27 free fermions in a floor plan of eight rectangles

· A · · ·
B C · · ·
D E F G H

The lettered columns are 1, 1, 2, 1 and 1 wide, and the rows, from the top, 1, 3 and 3 high. Spinless fermions fill the lowest 27 levels λₙ of the continuum −∇² in their union, which has hard walls. Bound each level and the total energy. What would spin change?

Bounds are rounded outwards (lower ones down, upper ones up). Gaps and percentages come from the printed bounds.

With area 25, the Li–Yau bound on the sum is 2π×27²/25 ≥ 183.2. Cutting the region into rectangles, and freeing each side that isn't entirely wall, lowers every level. A rectangle's levels are π² times the sum of (half-waves/length)² along x and y:

piece | size | hard on | levels/π²
A | 1×1 | left, right, top | 1 + (1/2)² = 5/4; too high: 1 + (3/2)² = 13/4
BC | 2×3 | left, right | (1/2)² + 0 = 1/4; (1/2)² + (1/3)² = 13/36; (1/2)² + (2/3)² = 25/36; 1 + 0 = 1; 1 + (1/3)² = 10/9; (1/2)² + 1 = 5/4; 1 + (2/3)² = 13/9; too high: 1 + 1 = 2
DE | 2×3 | left, bottom | (1/4)² + (1/6)² = 13/144; (1/4)² + (1/2)² = 5/16; (3/4)² + (1/6)² = 85/144; (1/4)² + (5/6)² = 109/144; (3/4)² + (1/2)² = 13/16; (3/4)² + (5/6)² = 181/144; (1/4)² + (7/6)² = 205/144; too high: (5/4)² + (1/6)² = 229/144
FGH | 4×3 | right, bottom, top | (1/8)² + (1/3)² = 73/576; (3/8)² + (1/3)² = 145/576; (1/8)² + (2/3)² = 265/576; (5/8)² + (1/3)² = 289/576; (3/8)² + (2/3)² = 337/576; (5/8)² + (2/3)² = 481/576; (7/8)² + (1/3)² = 505/576; (1/8)² + 1 = 65/64; (3/8)² + 1 = 73/64; (7/8)² + (2/3)² = 697/576; (9/8)² + (1/3)² = 793/576; (5/8)² + 1 = 89/64; too high: (9/8)² + (2/3)² = 985/576

Hard partitions raise every level:

piece | size | levels/π²
A | 1×1 | too high: 1 + 1 = 2
BC | 2×3 | (1/2)² + (1/3)² = 13/36; (1/2)² + (2/3)² = 25/36; 1 + (1/3)² = 10/9; (1/2)² + 1 = 5/4; 1 + (2/3)² = 13/9; too high: 1 + 1 = 2
DEFGH | 6×3 | (1/6)² + (1/3)² = 5/36; (1/3)² + (1/3)² = 2/9; (1/2)² + (1/3)² = 13/36; (1/6)² + (2/3)² = 17/36; (1/3)² + (2/3)² = 5/9; (2/3)² + (1/3)² = 5/9; (1/2)² + (2/3)² = 25/36; (5/6)² + (1/3)² = 29/36; (2/3)² + (2/3)² = 8/9; (1/6)² + 1 = 37/36; (1/3)² + 1 = 10/9; 1 + (1/3)² = 10/9; (5/6)² + (2/3)² = 41/36; (1/2)² + 1 = 5/4; (2/3)² + 1 = 13/9; 1 + (2/3)² = 13/9; (7/6)² + (1/3)² = 53/36; (5/6)² + 1 = 61/36; (1/6)² + (4/3)² = 65/36; (7/6)² + (2/3)² = 65/36; (1/3)² + (4/3)² = 17/9; (4/3)² + (1/3)² = 17/9; too high: 1 + 1 = 2

Crouzeix–Raviart levels μₙ on triangles of diameter at most h give 1/λₙ ≤ 1/μₙ + (0.1893h)² (Liu). This proves λ₃₃ ≥ 20.8, which lets the Lehmann–Goerisch method turn 32 piecewise polynomial Ritz functions into lower bounds. Level by level, there are four lower bounds and two upper ones:

n | ≥ cut | ≥ enclosing 6×7 box | ≥ Liu | ≥ Lehmann | ≤ Ritz | ≤ partitioned
1 | 0.89 | 0.47 | 1.31 | 1.31333 | 1.31334 | 1.38
2 | 1.25 | 1.07 | 2.02 | 2.03543 | 2.03545 | 2.20
3 | 2.46 | 1.29 | 2.94 | 2.95115 | 2.95116 | 3.57
4 | 2.48 | 1.90 | 3.53 | 3.54694 | 3.54695 | 3.57
5 | 3.08 | 2.08 | 4.23 | 4.25729 | 4.25731 | 4.67
6 | 3.56 | 2.66 | 4.87 | 4.90079 | 4.90081 | 5.49
7 | 4.54 | 2.90 | 5.41 | 5.44568 | 5.44569 | 5.49
8 | 4.95 | 3.27 | 5.79 | 5.83094 | 5.83095 | 6.86
9 | 5.77 | 3.49 | 6.72 | 6.77047 | 6.77049 | 6.86
10 | 5.82 | 4.28 | 7.78 | 7.84191 | 7.84193 | 7.96
11 | 6.85 | 4.31 | 8.21 | 8.28235 | 8.28238 | 8.78
12 | 7.47 | 4.58 | 8.79 | 8.88535 | 8.88538 | 10.15
13 | 8.01 | 5.19 | 9.95 | 10.06165 | 10.06169 | 10.97
14 | 8.24 | 5.30 | 10.20 | 10.31025 | 10.31028 | 10.97
15 | 8.65 | 5.69 | 10.59 | 10.71373 | 10.71378 | 10.97
16 | 9.86 | 6.13 | 10.88 | 10.99005 | 10.99008 | 11.25
17 | 10.02 | 6.19 | 11.10 | 11.21771 | 11.21775 | 12.34
18 | 10.96 | 7.05 | 11.81 | 11.94674 | 11.94681 | 12.34
19 | 11.25 | 7.50 | 12.44 | 12.58369 | 12.58376 | 14.26
20 | 11.94 | 7.52 | 13.08 | 13.24304 | 13.24316 | 14.26
21 | 12.33 | 7.60 | 14.00 | 14.16982 | 14.16992 | 14.26
22 | 12.33 | 7.65 | 14.29 | 14.48608 | 14.48618 | 14.54
23 | 12.40 | 8.34 | 14.50 | 14.69028 | 14.69044 | 16.73
24 | 13.58 | 8.66 | 15.46 | 15.68461 | 15.68496 | 17.83
25 | 13.72 | 9.42 | 16.02 | 16.24475 | 16.24509 | 17.83
26 | 14.05 | 9.71 | 17.17 | 17.44190 | 17.44288 | 18.65
27 | 14.25 | 10.07 | 17.62 | 17.91994 | 17.92133 | 18.65

Below, bracketing sums the cut and partitioned columns, and the finer Liu row and the last row sum theirs. The other rows are separate runs. Rows with a polynomial degree use Lehmann–Goerisch and Ritz, on meshes that are plain or graded towards the re-entrant corners. Liu's totals are compared with the last upper bound.

method | size | total ≥ | total ≤ | gap/upper | time
bracketing | 4 and 3 pieces | 220 | 283 | 22% | –
Liu, h = 0.53 | 786 edges | 224.7 | – | 15% | 0.2 s
Liu, h = 0.13 | 12936 edges | 260.7 | – | 1.2% | 4.4 s
degree 2 | 243 functions | no bound, as Ritz value 32 is 22.47 | 275.7 | – | 30 ms
degree 3 | 568 functions | 258.5 | 264.7 | 2.3% | 0.1 s
degree 3, graded | 808 functions | 259.6 | 264.5 | 1.9% | 0.1 s
degree 5, graded | 2986 functions | 263.7658 | 263.7700 | 0.0016% | 0.3 s

With spin ½, the 27 particles can share orbitals.

up, down | lower | upper | share of the polarized energy
26, 1 | 247.15 | 247.17 | 94%
25, 2 | 231.75 | 231.76 | 88%
24, 3 | 218.45 | 218.47 | 83%
23, 4 | 206.32 | 206.33 | 78%
22, 5 | 195.88 | 195.89 | 74%
21, 6 | 186.30 | 186.31 | 71%
20, 7 | 177.57 | 177.58 | 67%
19, 8 | 170.16 | 170.17 | 65%
18, 9 | 164.35 | 164.36 | 62%
17, 10 | 160.24 | 160.25 | 61%
16, 11 | 157.31 | 157.32 | 60%
15, 12 | 155.20 | 155.21 | 59%
14, 13 | 154.55 | 154.56 | 59%